A particle in a convex octagon

The vertices are A(2, 0), B(6, 0), C(9, 2), D(9, 4), E(6, 6), F(4, 6), G(1, 5) and H(0, 1). Bound the lowest eigenvalue λ of the continuum −∇² with hard walls.

Bounds are rounded outwards (lower ones down, upper ones up), and mean energies are rounded up. Gaps and errors come from the printed bounds.

Each side has a linear function d that vanishes on it, and a point's distance from it is d/|∇d|.

side | function | length | value at (4, 3) | length/distance
AB | d₁ = y | 4 | 3 | 4/3
BC | d₂ = 3y + 12 − 2x | √13 | 13 | 1
CD | d₃ = 9 − x | 2 | 5 | 2/5
DE | d₄ = 30 − 2x − 3y | √13 | 13 | 1
EF | d₅ = 6 − y | 2 | 3 | 2/3
FG | d₆ = x + 14 − 3y | √10 | 9 | 10/9
GH | d₇ = 4x + 1 − y | √17 | 14 | 17/14
HA | d₈ = x + 2y − 2 | √5 | 8 | 5/8

The area is S = 42.5, the perimeter P = 24.733, and the last column adds up to Q = 7.3504. As d₁ + d₅ = 6, the inradius is R ≤ 6/(1 + 1) ≤ 3.000. With j = 2.4048255… the first zero of J₀, the classical inequalities for convex regions give:

name | inequality | bound
Hersch | λ ≥ (π/2R)² | 0.2741
Makai | λ ≥ (πP/4S)² | 0.2089
Faber–Krahn | λ ≥ πj²/S | 0.4274
Pólya–Szegő | λ ≤ j²Q/2S | 0.5002
Pólya | λ ≤ (πP/2S)² | 0.8357

Next, |∇ψ|² = (∂yψ)² + (∂xψ)². The longest chords in these directions are 6×(0, 1) (between F and (4, 0)) and (35/4)×(1, 0) (between C and (1/4, 2)). On a chord t×v, the squared derivative along v costs at least π²/t², so λ ≥ π²(1/36 + 16/1225) ≥ 0.4030.

Barta's bound is the infimum of −∇²φ/φ for a positive φ. With φ = d₁^0.4 d₂^0.65 d₃^0.6 d₄^0.45 d₅^0.5 d₆^0.45 d₇^0.8 d₈^0.65 that ratio is

0.24/d₁² + 2.9575/d₂² + 0.24/d₃² + 3.2175/d₄² + 0.25/d₅² + 2.475/d₆² + 2.72/d₇² + 1.1375/d₈² − 1.56/(d₁d₂) + 1.08/(d₁d₄) + 0.4/(d₁d₅) + 1.08/(d₁d₆) + 0.64/(d₁d₇) − 1.04/(d₁d₈) − 1.56/(d₂d₃) + 2.925/(d₂d₄) + 1.95/(d₂d₅) + 6.435/(d₂d₆) + 11.44/(d₂d₇) − 3.38/(d₂d₈) − 1.08/(d₃d₄) + 0.54/(d₃d₆) + 3.84/(d₃d₇) + 0.78/(d₃d₈) − 1.35/(d₄d₅) − 2.835/(d₄d₆) + 3.6/(d₄d₇) + 4.68/(d₄d₈) − 1.35/(d₅d₆) − 0.8/(d₅d₇) + 1.3/(d₅d₈) − 5.04/(d₆d₇) + 2.925/(d₆d₈) − 2.08/(d₇d₈).

Exact Bernstein coefficients on 24 triangles show it to be at least 0.375. At (4.4, 2.8), where d = (2.8, 11.6, 4.6, 12.8, 3.2, 10, 15.8, 8), it is 0.3760. This bound is below Faber–Krahn's.

Crouzeix–Raviart elements prove λ₂ ≥ 0.961, so Temple's bound is mean − variance/(0.961 − mean). The trial states are d₁d₂d₃d₄d₅d₆d₇d₈ times a polynomial. The mean energy and variance below belong to the polynomial that is best for Temple, and Rayleigh's upper bound has its own.

degree | terms | mean | variance | Temple | Rayleigh | gap/Rayleigh | time
0 | 1 | 0.5373 | 0.22659 | 0.0025 | 0.5373 | 100% | 10 ms
1 | 3 | 0.5313 | 0.22405 | 0.0098 | 0.5307 | 98% | 10 ms
2 | 6 | 0.4981 | 0.1893 | 0.0891 | 0.4851 | 82% | 20 ms
4 | 15 | 0.4913 | 0.1436 | 0.1855 | 0.4730 | 61% | 30 ms
6 | 28 | 0.4882 | 0.11135 | 0.2526 | 0.4693 | 46% | 50 ms
8 | 45 | 0.4853 | 0.09398 | 0.2877 | 0.4679 | 39% | 90 ms

Lehmann–Goerisch with 1111 quintic finite-element functions gives 0.4666234 ≤ λ ≤ 0.4666238. Measured from the latter, Temple's error at degree 8 is about 140 times Rayleigh's. At F, with 161.6°, ψ grows as r^1.11, but these polynomials as r².